Magnetization steps of spins 1/2 on a polyhedron of 14 triangles and 3 quadrilaterals

All 12 sites have spin s = 1/2. H = Σ J Sᵢ·Sⱼ over 27 bonds:
J = 1 on the path 1–2–…–12, 1–3, 1–4, 1–9, 2–6, 2–9, 3–6, 4–11, 4–12, 5–7, 5–11, 6–8, 7–10, 7–11, 8–10, 9–12, 10–12
Bound the lowest energy E(S) of each total spin. With M the total Sᶻ, which M are provably the ground state's in H − hM?

Bounds on E(S) are rounded outwards (lower ones down, upper ones up), and the largest ε is rounded up. Gaps, steps and percentages come from the printed numbers.

The polarized state has E(6) = 27×0.25 = 6.75. A magnon Σ uᵢS⁻ᵢ lowers this by ε if εuᵢ = Σⱼ J sⱼ(uᵢ − uⱼ). Here Σⱼ J sⱼ is 2 on {1,2,3,5,8,12} and 2.5 on {4,6,7,9,10,11}, which leads to ε(ε − 3)²(ε³ − 7ε² + (29/2)ε − 8)(ε³ − 7ε² + (61/4)ε − 41/4)² = 0. The largest ε is the top root of ε³ − 7ε² + (29/2)ε − 8, just under 3.5514. Magnons are bosons whose hard cores and SᶻSᶻ repulsion (J > 0) only raise the energy, so E(6 − k) ≥ 6.75 − 3.5514k, and ε is the saturation field.

For S = 2, split H − M into solvable pieces, whose minima add up to a lower bound. S(A) sums the spins on the sites A, and a ⊗ b → c gives the sizes of two spins and of their sum. M′ is a piece's own M:
  0.5 S(1,2,9)² − 0.5M′ is least at spin 1/2: 0.5×0.75 − 0.5×(1/2) = 0.125; likewise S(1,3,4)² and S(2,3,6)²
  0.25 S(4,5,11)² is least at spin 1/2: 0.25×0.75 = 0.1875; likewise S(4,11,12)², S(5,6,7)², S(6,7,8)², S(8,9,10)² and S(9,10,12)²
  0.5 S(7,10,11)² − 0.5M′ is least at spin 1/2: 0.5×0.75 − 0.5×(1/2) = 0.125
  0.5 S(4,11)·S(5,12) − 0.5M′ is least at 1 ⊗ 1 → 0: 0.5×(−2) − 0.5×0 = −1; likewise S(5,8)·S(6,7) and S(8,12)·S(9,10)
Bonds in several pieces get their full J: 2×0.5 = 1 on 4–5, 4–11, 5–7 (and bonds equivalent by symmetry). The pieces' fields total 2×0.5 = 1 on every site. Subtract the squares' s(s+1) terms, 7.875. The sum is 3×0.125 + 6×0.1875 + 0.125 − 3×1 − 7.875 = −9.25, so at M = S, E(S) ≥ −9.25 + S.

A moment bound minimizes ⟨H⟩ requiring only ⟨O†O⟩ ≥ 0 for spin polynomials O of a given degree (at degree 3, scalars and vectors on connected sites), and that S² acts as S(S+1) in the moments used. From degree 2 it also uses two facts about a sector's lowest state: ⟨[H, Sᵢ·Sⱼ×Sₖ]⟩ = 0, and ⟨[O, [H, O]]⟩ ≥ 0 for O = Σ c Sᵢ·Sⱼ. At S = 2 the sizes are 16 (<0.1 s), 286 (0.3 s) and 1971 (3 s) moments. Certified bounds on E(S), with the pieces retuned for each S:
S | multiplets | magnons ≥ | pieces ≥ | degree 1 ≥ | degree 2 ≥ | degree 3 ≥ | trial ≤
5 | 11 | 3.198 | 3.000 | −2.353 | 3.097 | 3.198 | 3.199
4 | 54 | −0.353 | −0.750 | −5.225 | −0.224 | −0.030 | 0.017
3 | 154 | −3.905 | −4.500 | −7.501 | −2.873 | −2.756 | −2.664
2 | 275 | −7.456 | −7.250 | −8.988 | −4.728 | −4.602 | −4.512
1 | 297 | −11.007 | −7.500 | −9.747 | −5.756 | −5.568 | −5.406
0 | 132 | −14.559 | −7.500 | −9.665 | −6.151 | −5.950 | −5.901

Relative to the spectrum's width, about 6.75 + 5.901 = 12.651, the worst gaps to the trial energies are 68% for magnons (at S = 0), 22% for pieces (at S = 2), 44% for degree 1 (at S = 5), 2.8% for degree 2 (at S = 1) and 1.3% for degree 3 (at S = 1).

M = S is lowest wherever its trial energy − hS is below the lower bound − hS′ of every other spin S′. That proves these steps below saturation:
  M = 0 between h = 0 and −5.568 + 5.901 = 0.333
  M = 1 between h = −5.406 + 5.95 = 0.544 and −4.602 + 5.406 = 0.804
  M = 2 between h = −4.512 + 5.568 = 1.056 and −2.756 + 4.512 = 1.756
  M = 3 between h = −2.664 + 4.602 = 1.938 and −0.03 + 2.664 = 2.634
  M = 4 between h = 0.017 + 2.756 = 2.773 and 3.198 − 0.017 = 3.181
  M = 5 between h = 3.199 + 0.03 = 3.229 and 6.75 − 3.199 = 3.551
The widest of these, at 1/3 of the full M, spans 20% of the saturation field.